Lowest energy at 3/2 flux quanta per cell in a rectangular lattice with plane group pg

A spinless charge in the infinite plane has H = (−i∇ − A)² + V, with

V = −C₁ − 0.8 C₂ − 0.5 C₃
C₁ = sin x sin y
C₂ = sin x cos y
C₃ = sin 2x sin y

The coordinates are the phases bᵢ·r of the cell's reciprocal basis, so ∇² = ∂x² + 2∂y², with energies in units of ħ²b₁²/2m. Reciprocal vectors G = (h, j) have integer entries, and |G|² = h² + 2j². Lengths are in units of 1/b₁. The field B = curl A is uniform, and B times the cell's area is 2π × 3/2. Bound the bottom E₀ of the spectrum.

Bounds are rounded outwards (lower ones down, upper ones up) unless marked ≈, and the factors exp(−X/2) and √(1 − exp(−X)) below are rounded up. Percentages come from the printed numbers.

The cell's area is 4π²/√2, so B ≈ 0.33762, and without V the Landau levels are (2n + 1)B. Term by term V ≥ −(1×1 + 0.8×1 + 0.5×1) = −2.3, and subdividing the cell proves V ≥ v = −1.48. Hence E₀ ≥ B + v ≥ −1.143. By the diamagnetic inequality, E₀ is also at least its value with no field, which plane waves put above −0.147. To mix the two, let K = (−i∇ − A)² ≥ B and write H = 0.4K + (0.6K + V). The bracket is at least the bottom of −0.6∇² + V, which plane waves put above −0.241. So E₀ ≥ 0.4B − 0.241 ≥ −0.106, better than either.

Let P project on the lowest Landau level. It turns a wave exp(iG·r) into exp(−X/2) times a unitary, with X = |G|²/2B. These are the waves of V and V²:

wave | G² | sum of coefficients' sizes ≤ | X | exp(−X/2) ≤
C₁ | 3 | 1 | 4.44 | 0.109
C₂ | 3 | 1 | 4.44 | 0.109
C₃ | 6 | 1 | 8.89 | 0.012
C₄ = cos x | 1 | 1 | 1.481 | 0.477
C₅ = cos 2x | 4 | 1 | 5.92 | 0.052
C₆ = cos 2y | 8 | 1 | 11.8 | 0.003
C₇ = sin 2y | 8 | 1 | 11.8 | 0.003
C₈ = cos 3x | 9 | 1 | 13.3 | 0.002
C₉ = cos x cos 2y | 9 | 1 | 13.3 | 0.002
C₁₀ = cos x sin 2y | 9 | 1 | 13.3 | 0.002
C₁₁ = cos 2x cos 2y | 12 | 1 | 17.8 | 0.001
C₁₂ = cos 2x sin 2y | 12 | 1 | 17.8 | 0.001
C₁₃ = cos 4x | 16 | 1 | 23.7 | 0.001
C₁₄ = cos 3x cos 2y | 17 | 1 | 25.2 | 0.001
C₁₅ = cos 3x sin 2y | 17 | 1 | 25.2 | 0.001
C₁₆ = cos 4x cos 2y | 24 | 1 | 35.5 | 0.001

So ‖PVP‖ ≤ 1×0.109 + 0.8×0.109 + 0.5×0.012 = 0.2022. Each wave leaks out of the level with amplitude √(1 − exp(−X)), so the squared coupling to higher levels is at most (1×0.995 + 0.8×0.995 + 0.5×1)² ≤ 5.249. It's also at most ‖PV²P‖, and
V² = 0.4725 + 0.25 C₄ − 0.41 C₅ − 0.1525 C₆ + 0.4 C₇ − 0.25 C₈ − 0.25 C₉ + 0.2 C₁₀ + 0.09 C₁₁ − 0.4 C₁₂ − 0.0625 C₁₃ + 0.25 C₁₄ − 0.2 C₁₅ + 0.0625 C₁₆
makes that at most 0.4725 + 0.25×0.477 + 0.41×0.052 + 0.1525×0.003 + 0.4×0.003 + 0.25×0.002 + 0.25×0.002 + 0.2×0.002 + 0.09×0.001 + 0.4×0.001 + 0.0625×0.001 + 0.25×0.001 + 0.2×0.001 + 0.0625×0.001 ≤ 0.618. The two blocks of H are at least B − 0.2022 ≥ 0.1354 and 3B + v ≥ −0.4672. The 2×2 matrix with that diagonal and squared coupling 0.618 gives E₀ ≥ −1.008, which is no improvement. From above, the level's Gaussian state damps each wave by exp(−X). Centred at (1/2, 1/3)π, where C₁ ≈ 0.87, C₂ ≈ 0.50 and C₃ ≈ 0, it gives E₀ ≤ 0.323.

The unitaries for (1, 0) and (0, 1) commute up to exp(±2πi × 2/3), so they reduce to 3×3 clock and shift matrices, times phases exp(iθ₁) and exp(iθ₂). Now let P keep N levels. At each θ, Ritz's method gives an upper bound. Any E < (2N + 1)B + v is a lower one if no eigenvalue falls below it on subtracting [PV²P − (PVP)²]/[(2N + 1)B + v − E] (Schur). The best state's energy is stationary in θ, so a grid of half-spacing δ misses it by at most ½Σ|V(G)|(|h| + |j|)²δ² ≈ 4.81δ², an allowance that the lower bounds include.

N | (2N + 1)B + v | E₀ ≥ | E₀ ≤ | width/(B − E₀) | allowance for θ | time
1 | −0.47 | −0.938 | 0.243 | 462% | 0.016 | 0.2 s
2 | 0.21 | −0.495 | 0.212 | 276% | 0.016 | 0.2 s
4 | 1.56 | −0.068 | 0.179 | 97% | 0.0018 | 1.2 s
8 | 4.26 | 0.070 | 0.096 | 10% | 0.0018 | 2.9 s
20 | 12.36 | 0.0796 | 0.0818 | 0.86% | 0.0018 | 6.0 s

So 0.0796 ≤ E₀ ≤ 0.0818, and the lattice lowers the energy by between 0.2558 and 0.2581. The table's percentages take B − E₀ as 0.2558. At other fields:

flux quanta | B | E₀ | B − E₀
0 | 0 | [−0.147, −0.146] | [0.146, 0.147]
1 | 0.2251 | [0.000, 0.018] | [0.207, 0.226]
3/2 | 0.33762 | [0.0796, 0.0818] | [0.2558, 0.2581]
4 | 0.9003 | [0.413, 0.415] | [0.485, 0.488]